27 free fermions in a floor plan of eleven rectangles

· A B ·
C D E ·
F G H I
J K · ·

The lettered columns are 3, 1, 1 and 1 wide, and the rows, from the top, 3, 2, 2 and 3 high. Spinless fermions fill the lowest 27 levels λₙ of the continuum −∇² in their union, which has hard walls. Bound each level and the total energy. Is Weyl's two-term formula a bound?

Bounds are rounded outwards (lower ones down, upper ones up). Gaps and percentages come from the printed numbers.

With area 40, the Li–Yau bound on the sum is 2π×27²/40 ≥ 114.5. Cutting the region into rectangles, and freeing each side that isn't entirely wall, lowers every level. A rectangle's levels are π² times the sum of (half-waves/length)² along x and y:

piece | size | hard on | levels/π²
AB | 2×3 | left, right, top | (1/2)² + (1/6)² = 5/18; (1/2)² + (1/2)² = 1/2; too high: (1/2)² + (5/6)² = 17/18
CDEFGH | 5×4 | left | (1/10)² + 0 = 1/100; (1/10)² + (1/4)² = 29/400; (3/10)² + 0 = 9/100; (3/10)² + (1/4)² = 61/400; (1/2)² + 0 = 1/4; (1/10)² + (1/2)² = 13/50; (1/2)² + (1/4)² = 5/16; (3/10)² + (1/2)² = 17/50; (7/10)² + 0 = 49/100; (1/2)² + (1/2)² = 1/2; (7/10)² + (1/4)² = 221/400; (1/10)² + (3/4)² = 229/400; (3/10)² + (3/4)² = 261/400; (7/10)² + (1/2)² = 37/50; (9/10)² + 0 = 81/100; (1/2)² + (3/4)² = 13/16; (9/10)² + (1/4)² = 349/400; too high: (1/10)² + 1 = 101/100
I | 1×2 | right, bottom, top | (1/2)² + (1/2)² = 1/2; too high: (1/2)² + 1 = 5/4
JK | 4×3 | left, right, bottom | (1/4)² + (1/6)² = 13/144; (1/2)² + (1/6)² = 5/18; (1/4)² + (1/2)² = 5/16; (1/2)² + (1/2)² = 1/2; (3/4)² + (1/6)² = 85/144; (1/4)² + (5/6)² = 109/144; (3/4)² + (1/2)² = 13/16; too high: (1/2)² + (5/6)² = 17/18

Hard partitions raise every level:

piece | size | levels/π²
AB | 2×3 | (1/2)² + (1/3)² = 13/36; (1/2)² + (2/3)² = 25/36; 1 + (1/3)² = 10/9; (1/2)² + 1 = 5/4; too high: 1 + (2/3)² = 13/9
CDFGJK | 4×7 | (1/4)² + (1/7)² = 65/784; (1/4)² + (2/7)² = 113/784; (1/4)² + (3/7)² = 193/784; (1/2)² + (1/7)² = 53/196; (1/2)² + (2/7)² = 65/196; (1/4)² + (4/7)² = 305/784; (1/2)² + (3/7)² = 85/196; (1/4)² + (5/7)² = 449/784; (1/2)² + (4/7)² = 113/196; (3/4)² + (1/7)² = 457/784; (3/4)² + (2/7)² = 505/784; (3/4)² + (3/7)² = 585/784; (1/2)² + (5/7)² = 149/196; (1/4)² + (6/7)² = 625/784; (3/4)² + (4/7)² = 697/784; (1/2)² + (6/7)² = 193/196; 1 + (1/7)² = 50/49; (1/4)² + 1 = 17/16; (3/4)² + (5/7)² = 841/784; 1 + (2/7)² = 53/49; 1 + (3/7)² = 58/49; (1/2)² + 1 = 5/4; too high: (3/4)² + (6/7)² = 1017/784
E | 1×2 | 1 + (1/2)² = 5/4; too high: 1 + 1 = 2
HI | 2×2 | (1/2)² + (1/2)² = 1/2; (1/2)² + 1 = 5/4; 1 + (1/2)² = 5/4; too high: 1 + 1 = 2

Crouzeix–Raviart levels μₙ on triangles of diameter at most h give 1/λₙ ≤ 1/μₙ + (0.1893h)² (Liu). This proves λ₂₉ ≥ 11.3, which lets the Lehmann–Goerisch method turn 28 piecewise polynomial Ritz functions into lower bounds. Level by level, there are four lower bounds and two upper ones:

n | ≥ cut | ≥ enclosing 6×10 box | ≥ Liu | ≥ Lehmann | ≤ Ritz | ≤ partitioned
1 | 0.09 | 0.37 | 0.67 | 0.6769 | 0.6770 | 0.82
2 | 0.71 | 0.66 | 1.25 | 1.2641 | 1.2642 | 1.43
3 | 0.88 | 1.16 | 1.88 | 1.8998 | 1.8999 | 2.43
4 | 0.89 | 1.19 | 2.18 | 2.1983 | 2.1984 | 2.67
5 | 1.50 | 1.49 | 2.72 | 2.7422 | 2.7423 | 3.28
6 | 2.46 | 1.85 | 2.99 | 3.0181 | 3.0182 | 3.57
7 | 2.56 | 1.98 | 3.37 | 3.4056 | 3.4057 | 3.84
8 | 2.74 | 2.56 | 3.70 | 3.7391 | 3.7392 | 4.29
9 | 2.74 | 2.67 | 3.86 | 3.8941 | 3.8942 | 4.94
10 | 3.08 | 2.74 | 4.48 | 4.5319 | 4.5320 | 5.66
11 | 3.08 | 2.86 | 5.03 | 5.0844 | 5.0846 | 5.70
12 | 3.35 | 3.35 | 5.45 | 5.5132 | 5.5133 | 5.76
13 | 4.83 | 3.56 | 5.58 | 5.6512 | 5.6513 | 6.36
14 | 4.93 | 3.82 | 5.69 | 5.7574 | 5.7575 | 6.86
15 | 4.93 | 4.04 | 6.43 | 6.5174 | 6.5175 | 7.37
16 | 4.93 | 4.48 | 6.72 | 6.8261 | 6.8262 | 7.51
17 | 4.93 | 4.64 | 7.23 | 7.3346 | 7.3348 | 7.87
18 | 5.45 | 4.78 | 7.63 | 7.7409 | 7.7411 | 8.78
19 | 5.65 | 4.93 | 7.67 | 7.7936 | 7.7938 | 9.72
20 | 5.82 | 5.11 | 8.22 | 8.3578 | 8.3581 | 10.08
21 | 6.43 | 5.27 | 8.70 | 8.8659 | 8.8663 | 10.49
22 | 7.30 | 5.93 | 8.99 | 9.1885 | 9.1890 | 10.59
23 | 7.47 | 5.96 | 9.59 | 9.7846 | 9.7852 | 10.68
24 | 7.99 | 6.02 | 10.05 | 10.2590 | 10.2603 | 10.97
25 | 8.01 | 6.59 | 10.14 | 10.3262 | 10.3298 | 11.69
26 | 8.01 | 6.85 | 10.35 | 10.5442 | 10.5486 | 12.34
27 | 8.61 | 6.95 | 10.38 | 10.5820 | 10.5864 | 12.34

Below, bracketing sums the cut and partitioned columns, and the finer Liu row and the last row sum theirs. The other rows are separate runs. Rows with a polynomial degree use Lehmann–Goerisch and Ritz, on meshes that are plain or graded towards the re-entrant corners. Liu's totals are compared with the last upper bound.

method | size | total ≥ | total ≤ | gap/upper | time
bracketing | 4 and 4 pieces | 119 | 189 | 37% | –
Liu, h = 0.75 | 694 edges | 132.4 | – | 19% | 0.1 s
Liu, h = 0.19 | 11416 edges | 160.9 | – | 1.6% | 3.1 s
degree 2 | 215 functions | no bound, as Ritz value 28 is 11.93 | 172.6 | – | 20 ms
degree 3 | 502 functions | 157.0 | 164.4 | 4.5% | 60 ms
degree 3, graded | 826 functions | 158.2 | 164.2 | 3.7% | 90 ms
degree 5, graded | 3276 functions | 163.497 | 163.515 | 0.011% | 0.3 s

With perimeter 32, Weyl's (40λ − 32√λ)/(4π) = n − 1/2 gives 0.928, 1.43, 1.88, 2.32, 2.74, 3.15, 3.55, 3.95, 4.34, 4.72, 5.11, 5.49, 5.86, 6.24, 6.61, 6.98, 7.35, 7.72, 8.09, 8.45, 8.82, 9.18, 9.54, 9.90, 10.3, 10.6, 11.0. It is over 0.6% too high for n = 1, 2, 4, 6, 7, 8, 9, 10, 13, 14, 15, 16, 19, 20 and 27 and over 0.6% too low for n = 3, 23 and 24, so it bounds the levels from neither side. Its total is 166.